Is Seidl's plan optimal for three electrons with a softened Coulomb repulsion?

On a continuous line, the unit cells from x = 0 to 6 have constant densities ρ = A 0.95, B 0.9, C 0.55, D 0.3, E 0.2, F 0.1. Pairs at distance d repel with w = 1/√(d² + 6.25). V is the least mean repulsion of any plan, a joint distribution of the 3 positions with density ρ.

Bounds on V are rounded outwards (lower ones down, upper ones up), and percentages come from the printed numbers. Numbers after “at least” are rounded down, and those after “within” up, as is the constant κ.

With ∫xρ = 5.7 and ∫x²ρ = 16.70, the mean d² of a pair is at most (16.70 − 32.49/3) = 5.87, which would need a fixed centre of mass. As w is falling and convex in d², V ≥ 0.861.

The running totals of ρ are 0.95, 1.85, 2.4, 2.7, 2.9, 3. Seidl's plan puts particles where they reach t, t + 1 and t + 2, for t uniform in (0, 1), moving linearly through
t | positions | repulsion, at the unrounded positions
0 | 0, 1.06, 2.27 | 1.024
0.4 | 0.42, 1.5, 3 | 0.989
0.7 | 0.74, 1.83, 4 | 0.912
0.85 | 0.89, 2, 4.75 | 0.853
0.9 | 0.95, 2.09, 5 | 0.834
0.95 | 1, 2.18, 5.5 | 0.797
1 | 1.06, 2.27, 6 | 0.763
Integrating over t gives V ≤ 0.9416092. The plan would be optimal if w were convex in d, but w is concave below d ≈ 1.77. The tangent at d = 3.19 stays under w down to 0, and using it on that stretch makes w convex and gives V ≥ 0.9100133. The two differ because neighbours come within 1.06.

A plan on cell centres becomes a continuous one, with the same distances, when all particles slide together across their cells. This one gives V ≤ 0.9467:
probability | cells | d | repulsion, rounded
0.25 | ABC | 1, 2, 1 | 0.3714 + 0.3123 + 0.3714 = 1.0551
0.3 | ABD | 1, 3, 2 | 0.3714 + 0.2561 + 0.3123 = 0.9398
0.2 | ABE | 1, 4, 3 | 0.3714 + 0.2120 + 0.2561 = 0.8395
0.05 | ABF | 1, 5, 4 | 0.3714 + 0.1789 + 0.2120 = 0.7623
0.15 | ACC | 2, 2, 0 | 0.3123 + 0.3123 + 0.4000 = 1.0246
0.05 | BBF | 0, 4, 4 | 0.4000 + 0.2120 + 0.2120 = 0.8240

For a lower bound, take any plan and round each coordinate up or down at random, independently and without bias, to a mesh of spacing h. That adds a variance of h²/6 on average, so if w″ ≤ κ the repulsion rises by at most κh²/6 for each pair, or κh²/2 in all. Here w″ peaks at d² = 9.375, and κ = 0.013 suffices. Whatever the plan, each cell's weight goes equally to its ends, giving node occupations m. So for any potential u on the nodes, the rounded plan costs at least the mesh bound, Σmu + min(repulsion − Σu), minimized over all their configurations. For h = 1, with an optimal u rounded:
x = 0, 1, 2, 3, 4, 5, 6: m = 0.475, 0.925, 0.725, 0.425, 0.25, 0.15, 0.05; u = 0.247, 0.3473, 0.3628, 0.2779, 0.1653, 0.0772, 0
Rounded down, Σmu is 0.87262 and the minimum is 0.05209, with particles at 0, 2 and 2.

Finer meshes, with upper bounds from sliding plans across cells of side h (the best of which stands for V in gap/V), give
h | nodes | mesh bound | κh²/2, rounded up | V ≥ | V ≤ | gap/V | time
1 | 7 | 0.9247 | 0.0065 | 0.9182 | 0.9467 | 3.0% | 0.01 s
1/2 | 13 | 0.9324 | 0.0017 | 0.9307 | 0.9378 | 0.76% | 0.01 s
1/4 | 25 | 0.93464 | 0.00041 | 0.93423 | 0.93598 | 0.19% | 0.02 s
1/8 | 49 | 0.93514 | 0.00011 | 0.93503 | 0.93549 | 0.049% | 0.04 s
1/16 | 97 | 0.935264 | 0.000026 | 0.935238 | 0.935347 | 0.012% | 0.2 s
1/32 | 193 | 0.9352950 | 0.0000064 | 0.9352886 | 0.9353162 | 0.0030% | 0.8 s

In the finest mesh plan, particles can coincide, and the centre of mass has variance 0.14, against 0.29 in Seidl's. A particle's mean distance to its nearest neighbour, by its cell, is (uncertified)
cell | A | B | C | D | E | F
Seidl's plan | 1.09 | 1.09 | 1.31 | 1.83 | 2.55 | 3.32
mesh plan | 1.15 | 0.72 | 0.60 | 2.17 | 3.13 | 3.69

The best of these bounds are 0.9352886 ≤ V ≤ 0.9353162, so Seidl's plan is too high by at least 0.67%. Changing the range in w = 1/√(d² + s), and taking the better of the mesh h = 1/16 and the bounds from Seidl's plan:
s | V ≥ | V ≤ | Seidl's plan | which is
1 | 1.48383 | 1.48418 | 1.48418 | within 0.024%, but not proved optimal
2.25 | 1.261729 | 1.262054 | 1.262669 | too high by at least 0.048%
16 | 0.65992 | 0.65997 | 0.66498 | too high by at least 0.75%
56.25 | 0.38245 | 0.38247 | 0.38410 | too high by at least 0.42%